Partition function of an Ising ferromagnet on the complete graph of 7 sites

Spins σ = ±1 on sites a to g have H = −ΣJσσ′ over 21 bonds.
J = 1: ab, ac, ad, ae, af, ag, bc, bd, be, bf, bg, cd, ce, cf, cg, de, df, dg, ef, eg, fg
Bound ln Z at kT = 3.

Bounds are rounded outwards (lower ones down, upper ones up), and the gaps between them come from the printed numbers.

As a trial state, keep only the tree ag, bg, cg, dg, eg, fg. Correlations multiply along it, with t = tanh(1/3) = 0.3215, so the other bonds' J⟨σσ⟩ are: ab via g, t²; ac via g, t²; ad via g, t²; ae via g, t²; af via g, t²; bc via g, t²; bd via g, t²; be via g, t²; bf via g, t²; cd via g, t²; ce via g, t²; cf via g, t²; de via g, t²; df via g, t²; ef via g, t². Gibbs–Bogoliubov adds (15t²)/T to 7 ln 2 + 6 ln cosh(1/3), so ln Z ≥ 5.696. Retuning the tree's correlations gives 7.809, with ag moving most, to 0.96.

If a random tree contains each bond with probability ρ, then H is the mean of tree models with couplings J/ρ, and convexity bounds ln Z from above. With the four trees
ac, ad, ae, bg, df, eg
ag, be, bf, ce, cg, de
af, bd, bf, ce, cf, fg
ab, bc, cd, df, dg, ef
equally likely, ln Z ≤ 7 ln 2 + (9/2) ln cosh(4/3) + (3/2) ln cosh(2/3) ≤ 8.347. Over all 16,807 spanning trees, ρ is the effective resistance: 2/7 on every bond. That gives 8.249.

Any n sites can hold Σρ ≤ n − 1, and within that limit the best ρ evens out |J|/ρ. The densest part is the whole graph, with Σ|J| = 21 for six tree bonds. So ln Z ≤ 7 ln 2 + 6 ln cosh(7/6) ≤ 8.249, whatever the signs.

Splitting Z by the relative signs of some spins merges them into one, which feels the sum of their fields. Each line bounds one branch's ln Z with its own best ρ, after any constant ΣJσσ′/T among the merged spins.
a = b: field 2c + 2d + 2e + 2f + 2g; 1/3 + 6 ln 2 + 5 ln cosh(4/3) ≤ 8.030
a = −b: field 0; −1/3 + 6 ln 2 + 4 ln cosh(5/6) ≤ 5.079
a = b = c: field 3d + 3e + 3f + 3g; 1 + 5 ln 2 + 4 ln cosh(3/2) ≤ 7.888
a = b = −c: field d + e + f + g; −1/3 + 5 ln 2 + 4 ln cosh(5/6) ≤ 4.386
a = −b = c: field d + e + f + g; −1/3 + 5 ln 2 + 4 ln cosh(5/6) ≤ 4.386
a = −b = −c: field −d − e − f − g; −1/3 + 5 ln 2 + 4 ln cosh(5/6) ≤ 4.386
a = b = c = d: field 4e + 4f + 4g; 2 + 4 ln 2 + 3 ln cosh(5/3) ≤ 7.799
a = b = c = −d: field 2e + 2f + 2g; 4 ln 2 + 3 ln cosh(1) ≤ 4.074
a = b = −c = d: field 2e + 2f + 2g; 4 ln 2 + 3 ln cosh(1) ≤ 4.074
a = b = −c = −d: field 0; −2/3 + 4 ln 2 + 2 ln cosh(1/2) ≤ 2.347
a = −b = c = d: field 2e + 2f + 2g; 4 ln 2 + 3 ln cosh(1) ≤ 4.074
a = −b = c = −d: field 0; −2/3 + 4 ln 2 + 2 ln cosh(1/2) ≤ 2.347
a = −b = −c = d: field 0; −2/3 + 4 ln 2 + 2 ln cosh(1/2) ≤ 2.347
a = −b = −c = −d: field −2e − 2f − 2g; 4 ln 2 + 3 ln cosh(1) ≤ 4.074
The table sums Z over the branches, giving each its own retuned tree for the lower bound. The spins are picked greedily for the upper bound, in an untimed search. Gaps are relative to ln Z − 7 ln 2, which by enumeration is 2.995.
spins merged | ln Z ≥ | ln Z ≤ | gap | time
ab | 7.833 | 8.081 | 8.3% | 0.06 s
abc | 7.836 | 7.975 | 4.6% | 0.09 s
abcd | 7.843 | 7.903 | 2.0% | 0.1 s

Of 35 rings of 3 bonds, none is frustrated; of 105 rings of 4 bonds, none is frustrated. Enumeration gives the levels −21 (×2), −9 (×14), −1 (×42), 3 (×70), and ln Z = 7.847. Bethe's choice ρ = 1 gives 5.998, which the bounds already show to be too low. At other temperatures, without branching, ln Z is bounded as follows.
T | tree ≥ | exact | reweighted ≤
12 | 4.88 | 4.95 | 5.11
6 | 5.19 | 5.40 | 5.82
3/2 | 14.69 | 14.70 | 14.75
3/4 | 28.69 | 28.69 | 28.70